Intermediate Hamiltonians for a Molière-type screened nucleus

In the continuum in three dimensions, H = −½∇² + V(r) in atomic units, with V(r) = −6(0.35e^(−r) + 0.55e^(−4r) + 0.1e^(−20r))/r. Bound the lowest level E with ℓ = 0, by splitting off a solvable Coulomb Hamiltonian H₀ and projecting the rest on N functions. Errors, in brackets, are relative to the binding energy.

Bounds are rounded outwards (lower ones down, upper ones up), and the Sturmians' κ and Z in the safe direction. Errors come from the printed numbers.

Write H = H₀ + W with W > 0. By Cauchy–Schwarz, W ≥ Σ|i⟩(B⁻¹)ᵢⱼ⟨j| for any N functions, where Bᵢⱼ = ⟨i|1/W|j⟩. Bazley takes H₀'s lowest eigenstates, so the levels are bounded below by those of an N×N matrix, but capped at the first level of H₀ that is left out. Ritz's upper bound uses ⟨i|W|j⟩ in place of B⁻¹. Integrals and eigenvalues are enclosed in interval arithmetic, and errors are measured from the middle of a validated node count's interval. The tables give that matrix's lowest eigenvalue, the cap, and the resulting bounds.

For ℓ = 0, −5.008692 < E < −5.008691. The base potential −6/r leaves W = 3(2 − 0.7e^(−r) − 1.1e^(−4r) − 0.2e^(−20r))/r. H₀'s levels begin −18, −4.5 and −2, and its first two reduced radial functions are r e^(−6r) and (1 − 3r)r e^(−3r). In the first, ⟨1/W⟩ ≈ 0.0789139, whose inverse 12.6720 replaces ⟨W⟩ = 368289/27040 ≈ 13.6202. For N = 2, with normalized functions, B ≈ [[0.07891395, −0.01420553], [−0.01420553, 0.1938693]] and B⁻¹ ≈ [[12.8414, 0.940938], [0.940938, 5.22706]].
N | matrix's lowest | cap | lower | Ritz
1 | −5.328 | −4.5 | −5.33 (6.4%) | −4.37 (13%)
2 | −5.305 | −2 | −5.31 (6.0%) | −4.78 (4.6%)
3 | −5.295 | −9/8 | −5.30 (5.8%) | −4.82 (3.8%)
4 | −5.291 | −0.72 | −5.30 (5.8%) | −4.83 (3.6%)
6 | −5.288 | −18/49 | −5.29 (5.6%) | −4.84 (3.4%)

Bound Coulomb states are not complete, but the Sturmians Sₙ, which are r e^(−κr) times Laguerre polynomials orthonormal in the weight 1/r, are. With a base −Z/r, they make H₀ + ½κ² diagonal, with entries κ(n + 1) − Z for n = 0, 1, …. Projecting W on Sₙ/r then proves E ≥ −½κ² if that diagonal plus B⁻¹ is positive, and no omitted entry is negative. Any Z ≥ 6 keeps W positive, and Z is taken about as large as the omitted entries allow. The Ritz column uses its own κ, at which −½κ² is its result. For N = 1, κ = 3.35 and Z = 6.68 give the entries −3.33 and 0.02, and B⁻¹ ≈ 3.33362 lifts the first to 0.0036. For N = 2, κ = 3.19 and Z = 9.5 give the entries −6.31, −3.12 and 0.07. Then B ≈ [[0.155203605, 0.0240636580], [0.0240636580, 0.143676825]], and the sum [[0.3049242, −1.107898], [−1.107898, 4.025621]] has determinant 0.000071.
N | κ | Z | lower | Sturmian Ritz | time
1 | 3.35 | 6.68 | −5.62 (12%) | −3.12 (38%) | 60 ms
2 | 3.19 | 9.5 | −5.089 (1.6%) | −4.59 (8.4%) | 0.2 s
3 | 3.1701 | 12.6 | −5.025 (0.33%) | −4.90 (2.2%) | 0.3 s
4 | 3.1663 | 15.8 | −5.0128 (0.082%) | −4.980 (0.57%) | 0.4 s
6 | 3.16518 | 22 | −5.00919 (0.010%) | −5.0051 (0.072%) | 0.7 s
From below, two Sturmians beat the best result with six bound states.